A one-dimensional complex A₄B₂ with contact forces

The real line holds four bosons A of mass 5 and charge −1 and two bosons B of mass 2 and charge 1. H = Σpᵢ²/2mᵢ + Σgᵢⱼδ(xᵢ − xⱼ) over 15 pairs (ħ = 1), with the charges' products g(AA) = 1, g(AB) = −1 and g(BB) = 1. Is A₄B₂ stable, and where is the bottom E of its spectrum?

Decimal bounds are rounded outwards (lower ones down, upper ones up). Percentages come from the printed bounds.

A pair of reduced mass μ has the cusp exp(−κ|x|), with κ = −μg: κ(AA) = −1 × 5/2 = −5/2, κ(AB) = 1 × 10/7 = 10/7 and κ(BB) = −1 × 1 = −1. So AB is bound at −½ × 10/7 × 1 = −5/7.

Hall–Post: the internal kinetic energy is the sum of the pairs' relative ones with weights (mᵢ + mⱼ)/24, and each weight divides that pair's energy. Dropping the AA and BB repulsion leaves E ≥ −8 × (5/7)/(7/24) = −960/49 ≥ −19.5919.

Barta: E is at least the least Hψ/ψ of any positive ψ. The product ψ of the 15 cusps cancels every δ, and decays in each gap at the rate a = Σκ of the pairs spanning it. With vᵢ = −∂ᵢ ln ψ/mᵢ, the nine orderings up to reflection have
ordering | a | v | Hψ/ψ = −Σ½mv²
AAAABB | −65/14, −30/7, 15/14, 80/7, 33/7 | 13/14, −1/14, −15/14, −29/14, 47/14, 33/14 | −1597/49
AAABAB | −65/14, −30/7, 15/14, −39/14, 33/7 | 13/14, −1/14, −15/14, 27/14, −3/2, 33/14 | −977/49
AAABBA | −65/14, −30/7, 15/14, −39/14, −65/14 | 13/14, −1/14, −15/14, 27/14, 13/14, −13/14 | −577/49
AABAAB | −65/14, −30/7, −37/7, −39/14, 33/7 | 13/14, −1/14, 1/2, −1/2, −3/2, 33/14 | −697/49
AABABA | −65/14, −30/7, −37/7, −39/14, −65/14 | 13/14, −1/14, 1/2, −1/2, 13/14, −13/14 | −297/49
AABBAA | −65/14, −30/7, −37/7, −30/7, −65/14 | 13/14, −1/14, 1/2, −1/2, 1/14, −13/14 | −237/49
ABAAAB | −65/14, −39/14, −37/7, −39/14, 33/7 | 13/14, −13/14, 1/2, −1/2, −3/2, 33/14 | −757/49
ABAABA | −65/14, −39/14, −37/7, −39/14, −65/14 | 13/14, −13/14, 1/2, −1/2, 13/14, −13/14 | −51/7
BAAAAB | 33/7, −39/14, −37/7, −39/14, 33/7 | −33/14, 3/2, 1/2, −1/2, −3/2, 33/14 | −1157/49
The least value, in AAAABB, proves E ≥ −1597/49 ≥ −32.5919. The rate between A₂B and A₂B is −37/7, so ψ is not normalizable and is no trial state.

The v need not be a gradient. Squaring ∂ᵢ + mᵢvᵢ proves E ≥ −max Σ½mv² whenever the separation speeds of two neighbours, before and after their exchange, add up to at least −2g: −2 for AA, 2 for AB and −2 for BB. The optimum rounds to this, with v reversed and negated in mirror images.
ordering | v | Σ½mv²
AAAABB | 0, 0, 0, −0.86, 1.57, 0.57 | 4.6388
AAABAB | 0, 0, −0.94, 0.57, 0.14, 1.43 | 4.6278
AAABBA | 0, −0.02, −1.02, 0.95, −0.05, 0.66 | 4.596
AABAAB | 0, −0.77, 0.1, 0.59, −0.41, 1.35 | 4.60525
AABABA | −0.02, −1.02, −0.04, −0.01, 0.58, 0.82 | 4.62125
AABBAA | 0, −0.91, 0.5, −0.5, 0.91, 0 | 4.6405
ABAAAB | −0.59, −0.39, 0.74, 0, −0.51, 1.26 | 4.6292
ABAABA | −0.75, −0.52, 0.5, −0.5, 0.52, 0.75 | 4.6033
BAAAAB | −1.29, 0.51, 0, 0, −0.51, 1.29 | 4.6287
In ABAAAB, for instance, AB has 0.2 + 1.8 = 2 with BAAAAB, BA has 1.13 + 0.87 = 2 with AABAAB, AA has 2 × (−0.74) = −1.48, AA has 2 × (−0.51) = −1.02 and AB has 1.77 + 0.23 = 2 with ABAABA. Hence E ≥ −4.6405.

For an upper bound, let the rate in a gap depend freely on the two groups that it separates: a = 0.71 for A–A₃B₂, 3.2 for B–A₄B, 2.5 for A₂–A₂B₂, 2.1 for AB–A₃B, 8 for B₂–A₄, 5 for A₃–AB₂ and 1.5 for A₂B–A₂B.
ordering | probability, rounded to sum to 1 | v | Σ½mv² | contacts Σga
AAAABB | 0.0060 | −0.142, −0.358, −0.5, −0.6, 2.4, 1.6 | 10.22 | 0.71 + 2.5 + 5 − 8 + 3.2 = 3.41
AAABAB | 0.0229 | −0.142, −0.358, −0.5, 1.45, −0.22, 1.6 | 5.779 | 0.71 + 2.5 − 5 − 2.1 − 3.2 = −7.09
AAABBA | 0.1029 | −0.142, −0.358, −0.5, 1.45, 0.695, 0.142 | 3.632 | 0.71 + 2.5 − 5 + 2.1 − 0.71 = −0.4
AABAAB | 0.0761 | −0.142, −0.358, 0.5, −0.12, −0.22, 1.6 | 3.338 | 0.71 − 2.5 − 1.5 + 2.1 − 3.2 = −4.39
AABABA | 0.3431 | −0.142, −0.358, 0.5, −0.12, 0.695, 0.142 | 1.190 | 0.71 − 2.5 − 1.5 − 2.1 − 0.71 = −6.1
AABBAA | 0.1441 | −0.142, −0.358, 0.5, −0.5, 0.358, 0.142 | 1.242 | 0.71 − 2.5 + 1.5 − 2.5 + 0.71 = −2.08
ABAAAB | 0.0906 | −0.142, −0.695, 0.12, −0.12, −0.22, 1.6 | 3.286 | −0.71 − 2.1 + 1.5 + 2.1 − 3.2 = −2.41
ABAABA | 0.2042 | −0.142, −0.695, 0.12, −0.12, 0.695, 0.142 | 1.139 | −0.71 − 2.1 + 1.5 − 2.1 − 0.71 = −4.12
BAAAAB | 0.0101 | −1.6, 0.22, 0.12, −0.12, −0.22, 1.6 | 5.434 | −3.2 + 2.1 + 1.5 + 2.1 − 3.2 = −0.7
The unrounded entries give E ≤ −1.9828, and sums of 3, 8 and 24 such functions, which lack in–out correlation between identical particles, give −2.0783, −2.1933 and −2.2510 (0.89 s).

Against E ≤ −2.2510, relative gaps are 770% for Hall–Post, 1348% for Barta and 105% for the unrounded v, whose bound is −4.6208 (20 ms). Dropping the AA repulsion lowers that to −7.831. Dropping the BB repulsion lowers that to −5.589.

The same bound on the fragments gives thresholds of at least −3.6141 for A + A₃B₂, at least −3.0096 for A₂B + A₂B, at least −2.8472 for AB + A₃B, at least −2.6165 for B + A₄B, at least −2.4244 for A₂ + A₂B₂, at least −1.1195 for A₃ + AB₂ and 0 for B₂ + A₄. The upper bound is not below the value for A + A₃B₂, so stability is left open.